²⁰F in the d5/2–s1/2 shell model with pairing and quadrupole forces

²⁰F is modelled as one proton and three neutrons outside an inert ¹⁶O core, in the finite basis of the orbits 0d5/2 and 1s1/2 at ε = 0 and 0.9 MeV. They interact only through isovector pairing of time-reversed states, with G = 0.5 MeV (so that a J = 0 pair in one orbit gains (j + ½)G), and the force −0.2 MeV·(r₁r₂/b²)² P₂(cos θ₁₂) between distinct nucleons, for oscillator orbitals of length b. Bound the ground-state energy E, the lowest of 64 levels.

Bounds are rounded outwards (lower ones down, upper ones up). Gaps come from the printed numbers.

Diagonal elements of the interaction V, in MeV:
d5/2–d5/2, J = 0…5: −2.06, −0.37, −0.06, 0.23, 0.28, −0.20
d5/2–s1/2, J = 2, 3: 0.08, −0.40 (T = 0) and −0.08, 0.40 (T = 1)
s1/2–s1/2, J = 0, 1: −0.50, 0
Between J = 0 pairs in d5/2, s1/2, V ≈ [−2.06, −1.56; −1.56, −0.50].

Average over all determinants of protons (d5/2)¹, neutrons (d5/2)³. Pair counts times means of the unrounded V, isospin 0 then 1, are 1.75·(−0.080) + 4.25·0.012 for d5/2–d5/2. With Σε = 0, this centroid gives E ≤ −0.08.

H is the sum over 6 pairs of V + (ε₁ + ε₂)/3, whose lowest eigenvalues, with their (J, T), are at least −2.877 (0, 1), −0.561 (1, 0), −0.545 (3, 0) and −0.343 (2, 1). So E ≥ 6·(−2.877) ≥ −17.27. By Yang's bound one pair state holds at most 4·14/(2·16) = 7/4 pairs, so filling the multiplets gives E ≥ (21/4)·(−2.877) + (3/4)·(−0.561) ≥ −15.53.

Minimizing ⟨H⟩ over two-body density matrices that obey necessary conditions gives a lower bound. Coupled to good angular momentum, the matrix has 16 entries, with ⟨T²⟩ ≥ 2. D, Q and G require ⟨O†O⟩ ≥ 0 for O = aa, a†a† and a†a, and T1 and T2 require ⟨O†O + OO†⟩ ≥ 0 for a†a†a† and a†a†a, in blocks labelled by the rank and isospin of O. Where a row's optimum clearly violates a block not yet imposed, one is named. The last row gives up isospin averaging, to fix exactly Z = 1 valence proton.
conditions | blocks, largest size | E ≥ | gap | violated eigenvalue | time
D | 8, 2 | −17.26 | 480% | G(1, 0): −0.52 | 10 ms
DQ | 16, 2 | −17.26 | 480% | G(1, 0): −0.52 | 20 ms
DG | 20, 3 | −6.30 | 110% | T2(3/2, 1/2): −0.035 | 30 ms
DQG | 28, 3 | −6.30 | 110% | T2(3/2, 1/2): −0.035 | 20 ms
+T1 | 40, 6 | −6.30 | 110% | T2(3/2, 1/2): −0.035 | 30 ms
+T2 | 55, 18 | −5.76 | 92% | – | 70 ms
+sharp Z | 62, 36 | −4.48 | 49% | – | 0.2 s
From above, Hartree–Fock (0.1 s) gives −1.46 and diagonalization (64 states, 10 ms) gives −3.04. So −4.48 ≤ E ≤ −3.04 MeV, with the lower bound from the +sharp Z row, whose own certificate isn't printed. Gaps to that upper bound are shares of 2.96 MeV, the trial state's gain below the centroid.

In the trial state, the DQG certificate's squares make up its gap of 3.26 MeV (T² 89%, D 9%, G 2%). Of its 12 G blocks, these matter most. Listed, from unrounded values, are the lowest eigenvalue at the DQ optimum, the MeV lost if the block is dropped, its squares' value in the trial state, and the main transitions in its leading square.
block | eigenvalue | loss | value | transitions
(1, 0) | −0.52 | 1.6 | 0 | 89% d5/2→d5/2, 11% s1/2→s1/2
(3, 0) | −0.52 | 0.74 | 0.06 | 51% s1/2→d5/2, 31% d5/2→s1/2, 18% d5/2→d5/2
(5, 0) | −0.52 | 0.50 | 0 | 100% d5/2→d5/2
(2, 0) | −0.47 | 0.12 | 0.02 | 59% s1/2→d5/2, 41% d5/2→s1/2

The orbits' occupations (uncertified), and the number of pairs in the fullest J = 0 isotriplet, with I the total spin:
optimum | d5/2 | s1/2 | pairs | ⟨I²⟩
DQ | 3.14 | 0.86 | 6.00 | −56.2
DQG | 3.30 | 0.70 | 1.99 | 0.0
+T1 | 3.30 | 0.70 | 1.99 | 0.0
+T2 | 3.32 | 0.68 | 1.83 | 0.1
Hartree–Fock | 3.60 | 0.40 | 0.40 | 18.1
diagonalization | 3.49 | 0.51 | 1.46 | 0

Neighbouring nuclei, with the same H, have these two lower bounds and upper bound:
nucleus | DQG | +T2, proton number fixed exactly | E ≤
¹⁸F | −2.68 | −2.68 | −2.67
¹⁹F | −4.96 | −3.91 | −3.35
²⁰F | −6.30 | −4.48 | −3.04
²¹F | −6.61 | −4.30 | −3.70
²²F | −6.25 | −3.38 | −1.69
Removing a neutron from ²⁰F changes E by −0.87 to 1.13 MeV. E(¹⁹F) + E(²¹F) − 2E(²⁰F) is between −2.13 and 1.91, which leaves its sign open.